An organic radical with 10 nuclei, in a field

An electron spin 1/2 has H = 200 Sᶻ + Σ A S·I (model values, MHz) with 4 × ²H (I = 1, A = −15), 4 × ¹⁹F (I = 1/2, A = −20), 1 × ¹⁴N (I = 1, A = −30) and 1 × ¹H (I = 1/2, A = −40). Bound the lowest energy E at M = Sᶻ + Σ Iᶻ = −5, 0 and 4.

Bounds are rounded outwards (lower ones down, upper ones up), and the pieces' minima and the coefficients in Hψ/ψ are rounded down. Gains and percentages come from the printed bounds.

A star of bonds has no sign problem, so by Perron–Frobenius each group's total spin K is maximal in the lowest state, K = (4, 2, 1, 1/2). Give each a piece A S·K + βSᶻ − μm, with m = Sᶻ + Kᶻ. These sum to H − μM if Σβ = 200 + 3μ, and then E ≥ μM + the sum of their minima. Their lower Breit–Rabi levels are −A/4 − μm − ½√(A²(K+½)² + 2Aβm + β²), or AK/2 ± β/2 − μm in the stretched states m = ±(K+½). With μ = 0, β = (0, 0, 200, 0) gives E ≥ −30.000 − 20.000 − 115.000 − 10.000 = −175 at every M.

Barta's bound is E ≥ min Hψ/ψ for any ψ > 0, with the off-diagonal elements made negative. View a group as 2K qubits with n up, and take ψ = Π zⁿ. To the diagonal energy, flip-flops add −Σ|A|z(2K − n)/2 with the electron up, and −Σ|A|n/(2z) with it down.

M = −5. The basis state Sᶻ = −1/2, Kᶻ = (−1, −2, −1, −1/2) gives E ≤ −(200 + 15×1 + 20×2 + 30×1 + 40×1/2)/2 = −152.5. With μ = 5.6 the minima are:
  A = −15, β = 123.4, at m = −5/2: 3.75 + 14 − ½√(67.5² + 9255 + 123.4²) ≥ −67.454
  A = −20, β = 56.5, at m = −3/2: 5 + 8.4 − ½√(50² + 3390 + 56.5²) ≥ −34.251
  A = −30, β = 23.5, at m = −3/2 (stretched): −15 − 11.75 + 8.4 ≥ −18.350
  A = −40, β = 13.4, at m = −1 (stretched): −10 − 6.7 + 5.6 ≥ −11.100
So E ≥ −67.454 − 34.251 − 18.350 − 11.100 − 28 = −159.155. With z = (3.227, 2.073, 1.527, 1.349), Hψ/ψ is at least:
  electron up, Σn = 2: −174.33 + 16.702n₁ + 10.73n₂ + 7.905n₃ + 6.98n₄, least at (0, 0, 1, 1): −159.445
  electron down, Σn = 3: −175 + 5.175n₁ + 5.176n₂ + 5.176n₃ + 5.174n₄, least at (2, 0, 0, 1): −159.476
So E ≥ −159.476 by Barta. Diagonalizing 24 states certifies [−158.9988, −158.9987], with ⟨Kᶻ⟩ ≈ (−1.75, −1.48, −0.86, −0.45).

M = 0. The basis state Sᶻ = −1/2, Kᶻ = (4, −2, −1, −1/2) gives E ≤ −(200 − 15×4 + 20×2 + 30×1 + 40×1/2)/2 = −115. With μ = 7 the minima are:
  A = −15, β = 107, at m = 1/2: 3.75 − 3.5 − ½√(67.5² − 1605 + 107²) ≥ −59.751
  A = −20, β = 63, at m = −1/2: 5 + 3.5 − ½√(50² + 1260 + 63²) ≥ −35.458
  A = −30, β = 33, at m = −1/2: 7.5 + 3.5 − ½√(45² + 990 + 33²) ≥ −21.032
  A = −40, β = 18, at m = −1 (stretched): −10 − 9 + 7 ≥ −12.000
So E ≥ −59.751 − 35.458 − 21.032 − 12.000 = −128.241. With z = (3.6, 2.2, 1.6, 1.4), Hψ/ψ is at least:
  electron up, Σn = 7: −205 + 19.5n₁ + 12n₂ + 9n₃ + 8n₄, least at (0, 4, 2, 1): −131
  electron down, Σn = 8: −175 + 5.416n₁ + 5.454n₂ + 5.625n₃ + 5.714n₄, least at (8, 0, 0, 0): −131.672
So E ≥ −131.672 by Barta. Diagonalizing 60 states certifies [−126.8035, −126.8034], with ⟨Kᶻ⟩ ≈ (1.46, −0.21, −0.51, −0.32).

M = 4. The basis state Sᶻ = −1/2, Kᶻ = (4, 2, −1, −1/2) gives E ≤ −(200 − 15×4 − 20×2 + 30×1 + 40×1/2)/2 = −75. With μ = 10 the minima are:
  A = −15, β = 98, at m = 5/2: 3.75 − 25 − ½√(67.5² − 7350 + 98²) ≥ −62.513
  A = −20, β = 63, at m = 1/2: 5 − 5 − ½√(50² − 1260 + 63²) ≥ −36.087
  A = −30, β = 39, at m = 1/2: 7.5 − 5 − ½√(45² − 1170 + 39²) ≥ −21.873
  A = −40, β = 30, at m = −1 (stretched): −10 − 15 + 10 ≥ −15.000
So E ≥ −62.513 − 36.087 − 21.873 − 15.000 + 40 = −95.473. With z = (5.06, 4.04, 2.01, 1.6), Hψ/ψ is at least:
  electron up, Σn = 11: −382.5 + 30.45n₁ + 30.4n₂ + 15.15n₃ + 12n₄, least at (4, 4, 2, 1): −96.8
  electron down, Σn = 12: −175 + 6.017n₁ + 7.524n₂ + 7.537n₃ + 7.5n₄, least at (8, 3, 0, 1): −96.792
So E ≥ −96.8 by Barta. Diagonalizing 36 states certifies [−91.0224, −91.0223], with ⟨Kᶻ⟩ ≈ (3.19, 1.18, 0.09, −0.11).

Each bound's distance from the upper end of E's enclosure, relative to that end's gain below the basis state. The last two bounds optimize a log ψ that is quadratic in the n's:
M | gain | pieces | Barta | quadratic, lower | quadratic, upper
−5 | 6.4987 | 2.4% | 7.3% | −159.0000 (0.020%) | −158.9987 (<0.01%)
0 | 11.8034 | 12% | 41% | −126.92 (0.99%) | −126.8029 (<0.01%)
4 | 16.0223 | 28% | 36% | −91.51 (3.0%) | −91.0188 (0.022%)